Relaxation rate of a kinetically constrained spin chain

In equilibrium the sites of an infinite chain independently hold 0 or 1, with probabilities 2/3 and 1/3. Site i is redrawn at rate 1 in the surroundings 0·00, 0·10, 0·11, 1·10, 1·11 (the dot is site i), and is frozen otherwise. Bound the generator's gap Δ.

All bounds are rounded outwards (lower ones down, upper ones up). The percentage width comes from the printed bounds, as does the percentage after “at least”, which is rounded down.

Minus the generator is H = Σhᵢ, where hᵢ = g(1 − average over site i), and the rate g depends on the context, which is written with a dot for that site. A site with 11 on its right is always mobile, so that string can spread to free any site, and only constants are invariant.

On 2 free sites (in parentheses) between fixed ones, the nonzero blocks of H are
0(00,01,10,11)00: [[2,−1,−1,0], [−2,3,0,−1], [−2,0,2,0], [0,−2,0,2]]/3, characteristic polynomial x(x − 1)(3x² − 6x + 2), eigenvalues 0, (3 − √3)/3, 1, (3 + √3)/3
0(00,10)01 (and 2 more with this spectrum): [[1,−1], [−2,2]]/3, eigenvalues 0, 1
0(00,01,10,11)10 (and 3 more with this spectrum): [[1,−1,0,0], [−2,3,0,−1], [0,0,1,−1], [0,−2,−2,4]]/3, characteristic polynomial x(x − 1)(3x² − 6x + 1), eigenvalues 0, (3 − √6)/3, 1, (3 + √6)/3
1(00,01,11)00: [[1,−1,0], [−2,3,−1], [0,−2,2]]/3, characteristic polynomial x(9x² − 18x + 7), eigenvalues 0, (3 − √2)/3, (3 + √2)/3

On 3 free sites, the slowest blocks of H are
1(000,001,010,011,100,101,110,111)00: [[2,−1,−1,0,0,0,0,0], [−2,3,0,−1,0,0,0,0], [−2,0,3,0,0,0,−1,0], [0,−2,0,3,0,0,0,−1], [0,0,0,0,1,−1,0,0], [0,0,0,0,−2,3,0,−1], [0,0,−2,0,0,0,2,0], [0,0,0,−2,0,−2,0,4]]/3, characteristic polynomial x(x − 1)(81x⁶ − 486x⁵ + 1098x⁴ − 1152x³ + 557x² − 106x + 4), eigenvalues 0, 0.0492, 0.363, 0.633, 1, …
1(000,001,010,011,100,101,110,111)10 (and 1 more with this spectrum): [[1,−1,0,0,0,0,0,0], [−2,3,0,−1,0,0,0,0], [0,0,2,−1,0,0,−1,0], [0,−2,−2,5,0,0,0,−1], [0,0,0,0,1,−1,0,0], [0,0,0,0,−2,3,0,−1], [0,0,−2,0,0,0,3,−1], [0,0,0,−2,0,−2,−2,6]]/3, characteristic polynomial x(x − 1)²(3x² − 6x + 1)(9x³ − 36x² + 33x − 2), eigenvalues 0, 0.0652, (3 − √6)/3, 1 (×2), 1.29, …

A short certificate, checked exactly, is M = 0.15{h₁,h₂} + 0.31{h₂,h₃} + 0.41{h₃,h₄} + 0.13{h₄,h₅} + 0.33{h₁,h₃} + 0.45{h₂,h₄} + 0.22{h₃,h₅} + 0.6{h₁,h₄} + 0.4{h₂,h₅} + {h₁,h₅} + ΣᵢΣ_P aᵢ(P) Pᵢ ≥ 0, where h = ΣP, with one projector P for each context:
context | a₁, a₂, a₃, a₄, a₅ | 1 − Σa
0·00 | 0.08, 0.23, 0.3, 0.25, 0.05 | 0.09
0·10 | 0.03, 0.2, 0.33, 0.3, 0.05 | 0.09
0·11 | 0.05, 0.15, 0.45, 0.2, 0.06 | 0.09
1·10 | 0.07, 0.23, 0.2, 0.31, 0.1 | 0.09
1·11 | 0.13, 0.24, 0.3, 0.17, 0.07 | 0.09
The anticommutators have total weight 1 at each distance up to 4, as in H², and farther terms commute and have products ≥ 0. So the translates of M add up to at most H² − 0.09H, and Δ ≥ 0.09.

Upper bounds. A test function Σₓe^(ikx)uₓ gives Δ ≤ f/S, its Dirichlet form over its variance, per site. Below, [w] is 1 where the string w occurs and 0 elsewhere. For u = [10] at k = π, f sums probability × rate × |change|² over one direction of each move that contributes: 0(1→0)00 8/81 × 2/3 × 1; 1(1→0)1 1/27 × 2/3 × 1. S is the Fourier sum of the covariances at all distances, and both come from unrounded values. The best few distinct bounds from each length of string, with k the best multiple of π/2 or π/3 for each u:
u | mean | covariance at distance 0, 1, … | k | S | f | Δ ≤
[0] | 2/3 | 2/9 | 0 | 2/9 | 34/243 | 17/27
[00] | 4/9 | 20/81, 8/81 | 0 | 4/9 | 76/243 | 19/27
[10] | 2/9 | 14/81, −4/81 | π | 22/81 | 22/243 | 1/3
[100] | 4/27 | 92/729, −16/729, −16/729 | π | 92/729 | 44/729 | 11/23
[101] | 2/27 | 50/729, −4/729, 8/729 | π | 74/729 | 46/729 | 23/37
[1010] | 4/81 | 308/6561, −16/6561, 56/6561, −16/6561 | π | 484/6561 | 112/2187 | 84/121
[10101] | 4/243 | 956/59049, −16/59049, 200/59049, −16/59049, … | π | 1484/59049 | 16/729 | 324/371
[101010] | 8/729 | 0.0109, −64/531441, 0.00232, −64/531441, … | π | 0.01706 | 0.01703 | 0.999
Optimizing u on 2, 3, 7, 9 sites (2, 4, 64, 256 parameters, 0.2 s) gives Δ ≤ 0.309, 0.242, 0.22079, 0.22076 at k = π.

Lower bounds. Let εₘ be the least nonzero level of m consecutive terms with the worst fixed boundary. Terms more than 2 apart commute, so their products are ≥ 0, and ‖h‖ ≤ 1. Squaring the block and adding its translates, as Knabe did, then gives Δ ≥ (mεₘ − 2²)/(m − 2), which no length below makes positive. More flexibly, a semidefinite program makes Σᵢⱼhᵢhⱼ/(m − |i − j|) − γΣhᵢ/m + Y⊗1 − 1⊗Y ≥ 0 on the block, where Y acts on the excited states of m − 1 terms, within each class of strings that they connect. Over all translates Y cancels and only distant products are missing, so H² ≥ γH and Δ ≥ γ.
m | largest matrix | εₘ ≥ | that boundary | unknowns in Y | γ | seconds
3 | 8 | 0.0492 | 1…00 | 36 | fails (≈ −0.042) | 0.02
4 | 16 | 0.0418 | 1…10 | 189 | 0.187 | 0.05
5 | 32 | 0.0418 | 1…01 | 832 | 0.2166 | 0.3
6 | 64 | 0.0545 | 1…10 | 3456 | 0.22023 | 9
7 | 128 | 0.0545 | 1…01 | – | not run | 0.06
8 | 256 | 0.0558 | 1…01 | – | not run | 0.3

What mattered at m = 5. Each version of that inequality is limited by a worst block state (uncertified), whose products at distance 0, 1, … add up to about the best γ, in units of its energy. With Y = 0 it has 23, 46, 25, 3, 3% of its energy on successive terms, whereas Y forces equal shares.
version | % of its energy in the leading contexts | products by distance | γ
Y = 0 | 1·11: 44, 1·10: 23, 0·00: 14, 0·10: 13, the rest: 6 | 1.000, −1.164, −0.018, 0.012, 0.003 | none
no products beyond distance 2 | 0·00: 52, 0·10: 23, 0·11: 13, 1·11: 8, the rest: 4 | 1.000, −0.692, −0.200 | 0.108
full | 0·00: 53, 0·10: 22, 1·11: 17, 0·11: 4, the rest: 4 | 1.000, −0.765, −0.075, 0.052, 0.005 | 0.2166

So 0.22023 ≤ Δ ≤ 0.22076, a width of 0.24% of the upper bound. The level ε₈ ≤ 0.0559, with 25, 47, 23, 3, 2, <1, <1, ≈0% of its energy on successive terms, lies at least 74% below Δ: the ends put it inside the bulk gap.